Error bounds on the dipole moment μ_z of the pentadienyl cation

The pentadienyl cation, C₅H₇⁺, is the planar all-trans zigzag CH₂–CH–CH–CH–CH₂, numbered 1 to 5 in that order. Its chain bonds lie in the yz plane at ±30° to +y, with the even atoms towards +z, and all its angles are 120°. Its bonds, and their symmetric copies, are C1–C2 = 1.37, C2–C3 = 1.42 and C–H = 1.09 Å. Ĥ is the Coulomb Hamiltonian of 4 π electrons (32 more are frozen) in 5 orbitals: π₁² π₂² of Hartree–Fock (RHF) in cc-pVDZ, and the 3 virtual π combinations closest to the STO-3G space. Its rounded integrals define a finite-basis problem, not the continuum one. Energies are in mEh, with totals counted from E(RHF) = −193.129 Eh. The Fock levels are π₁ −658 (28% on C3), π₂ −553 (28% each on C2 and C4), π₃ −128 (42% on C3), π₄ 69 (28% each on C1 and C5) and π₅ 182 (30% on C3). Percentages are uncertified weights of orbitals on atoms and, below, of vectors in excitations i → a of the RHF determinant (only the largest are listed).

ψ is the lowest of 28 ¹A₁ states (in C₂v), and A is the dipole moment μ_z, Σqz over all charges q, about the centre of nuclear charge (in D). Operators are projected on these states. Atomic orbitals are the valence STO-3G functions, projected on the active orbitals and Löwdin-orthogonalized. Enclose ⟨A⟩ in ψ from the means E, a and standard deviations σ, Δ of Ĥ, A in trial states φ: the normalized Møller–Plesset wavefunctions through a given order. A sharp floor under the second level may be used. Bounds are rounded outwards. Widths are taken from the printed bounds; other table entries, intermediate steps and diagnostics use unrounded values.

As an exception, ratios quoted in the text come from the printed numbers. Bounds on sin θ and the margin after ± are rounded up, and the worst-case cos θ down.

The one-electron matrix of A has the rounded eigenvalues −2.12, −1.99, 1.2, 1.24, 1.41, and the frozen electrons add 0.82. Filling the unrounded ones from either end with 2 pairs gives A₋ = −7.5 ≤ A ≤ A₊ = 6.2. Shell by shell, RHF gives 0.8160 (frozen electrons) − 2×0.4138 (π₁) − 2×0.5793 (π₂) ≈ −1.170. The determinant's Δ² = 2×1.75² (π₁ → π₅) + 2×1.58² (π₂ → π₄) + … ≈ 3.34², and its σ² = 189² is 22% π₁ π₂ → π₄ π₅, 15% π₂² → π₄² and 14% π₁ π₂ → π₃ π₄. The second ¹A₁ level (49% π₁ → π₃), rounded down, is β = 220. A verified Cholesky factorization of Ĥ − β plus a rank-one term proves that only ψ lies below it (this step needs the whole matrix, and is not timed below).

Write ψ = φ cos θ + χ sin θ, with χ ⊥ φ. Any admixture of levels above β adds to the spread of φ's energy, so (Temple, Eckart) tan θ ≤ σ/(β − E), which for order 1 is 71.84/(220 + 37.9): at worst, sin θ = 0.269 and cos θ = 0.9631. If B ⪰ 0 has mean b in φ, Cauchy–Schwarz gives ⟨B⟩ ≥ ⟨ψ|B|φ⟩²/b ≥ (b cos θ − Δ sin θ)²/b for a positive bracket (Weinhold). Here a = −1.12 and Δ = 3.114. For B = A + 7.5 the bracket is 6.38×0.9631 − 3.114×0.269 = 5.31, so ⟨A⟩ ≥ −7.5 + 5.31²/6.38 ≈ −3.1. For B = 6.2 − A the bracket is 7.32×0.9631 − 3.114×0.269 = 6.21, so ⟨A⟩ ≤ 6.2 − 6.21²/7.32 ≈ 1.0. Without Δ, the bound a ± (A₊ − A₋) sin θ = −1.12 ± 3.68 is 1.8 times as wide.

The same steps for each trial state, with the milliseconds taken to find it, give:
φ | dimension | ms | E | σ | a | Δ | sin θ ≤ | lower | upper
RHF | 1 | <0.1 | 0.0 | 189 | −1.17 | 3.34 | 0.652 | −6.5 | 4.7
order 1 | 16 | 0.1 | −37.9 | 71.8 | −1.12 | 3.11 | 0.269 | −3.1 | 1.0
order 2 | 28 | 0.2 | −43.7 | 32.2 | −0.96 | 3.03 | 0.122 | −1.8 | −0.1
order 3 | 28 | 0.2 | −44.8 | 15.0 | −0.87 | 3.00 | 0.0566 | −1.23 | −0.51
order 4 | 28 | 0.3 | −45.1 | 7.28 | −0.83 | 2.99 | 0.0275 | −1.00 | −0.65
order 6 | 28 | 0.4 | −45.1 | 1.94 | −0.798 | 2.99 | 0.00731 | −0.842 | −0.754
order 8 | 28 | 0.5 | −45.2 | 0.566 | −0.792 | 2.99 | 0.00214 | −0.806 | −0.779

The RHF value, −1.1701, is first excluded by order 4, and order 8 proves that correlation in this space raises ⟨A⟩ by 0.364 to 0.392 D. ⟨A⟩ is negative, as order 2 is the first to prove. The width at order 8 is 7.1% of 0.379, the distance from RHF's −1.170 to the uncertified true −0.791.

Diagonalization (uncertified) gives E₀ = −45.16 and ⟨A⟩ = −0.7906, and locates the slack. For some of the trial states, the table compares the bound on sin θ that an exact E₀ would allow with the true value, and then shows what the error χ is made of and how much it changes ⟨A⟩:
φ | E − E₀ | Eckart's √((E − E₀)/(β − E₀)) | true sin θ | χ | cosine of χ and (A − a)φ | linear term, sin 2θ ⟨χ, Aφ⟩ | ⟨A⟩ − a
order 1 | 7.2 | 0.17 | 0.11 | 69% doubles | 0.49 | 0.33 | 0.33
order 2 | 1.5 | 0.075 | 0.052 | 54% doubles | 0.55 | 0.17 | 0.17
order 3 | 0.32 | 0.035 | 0.025 | 49% doubles | 0.54 | 0.080 | 0.081
order 4 | 0.076 | 0.017 | 0.012 | 50% doubles | 0.49 | 0.036 | 0.036
order 6 | 0.0057 | 0.0047 | 0.0035 | 59% doubles | 0.36 | 0.0074 | 0.0074

At order 2, the bound on sin θ is 2.3 times the truth: it allows for an error only 265 above E₀, while the root-mean-square excitation is 624.

With order 8's sin θ ≤ 0.00214, other observables are bounded too:
observable | range | RHF | a | Δ | lower | upper
C1–C2 π bond order, ½(u†v + v†u) summed over spin, for their atomic p_x orbitals u and v, averaged over its C₂v images | [−1, 1] | 0.8186 | 0.7795 | 0.255 | 0.7784 | 0.7807
C2–C3 spin correlation, the scalar product of the π spins on the two atoms, averaged over its C₂v images | [−0.5, 0.125] | −0.1094 | −0.1240 | 0.214 | −0.1250 | −0.1230

Varying C2–C3, with new orbitals, order 8 gives:
C2–C3 | β − E | σ | sin θ ≤ | range | a | Δ | lower | upper
1.20 Å | 273 | 0.738 | 0.00270 | [−7.3, 6.1] | −0.716 | 2.95 | −0.732 | −0.699
1.42 Å | 265 | 0.566 | 0.00214 | [−7.5, 6.2] | −0.792 | 2.99 | −0.806 | −0.779
1.60 Å | 261 | 0.573 | 0.00220 | [−7.5, 6.8] | −0.904 | 2.98 | −0.918 | −0.891
1.70 Å | 254 | 0.650 | 0.00256 | [−7.4, 7.3] | −0.972 | 2.96 | −0.987 | −0.956

So ⟨A⟩ falls at each step from 1.20 Å to 1.70 Å.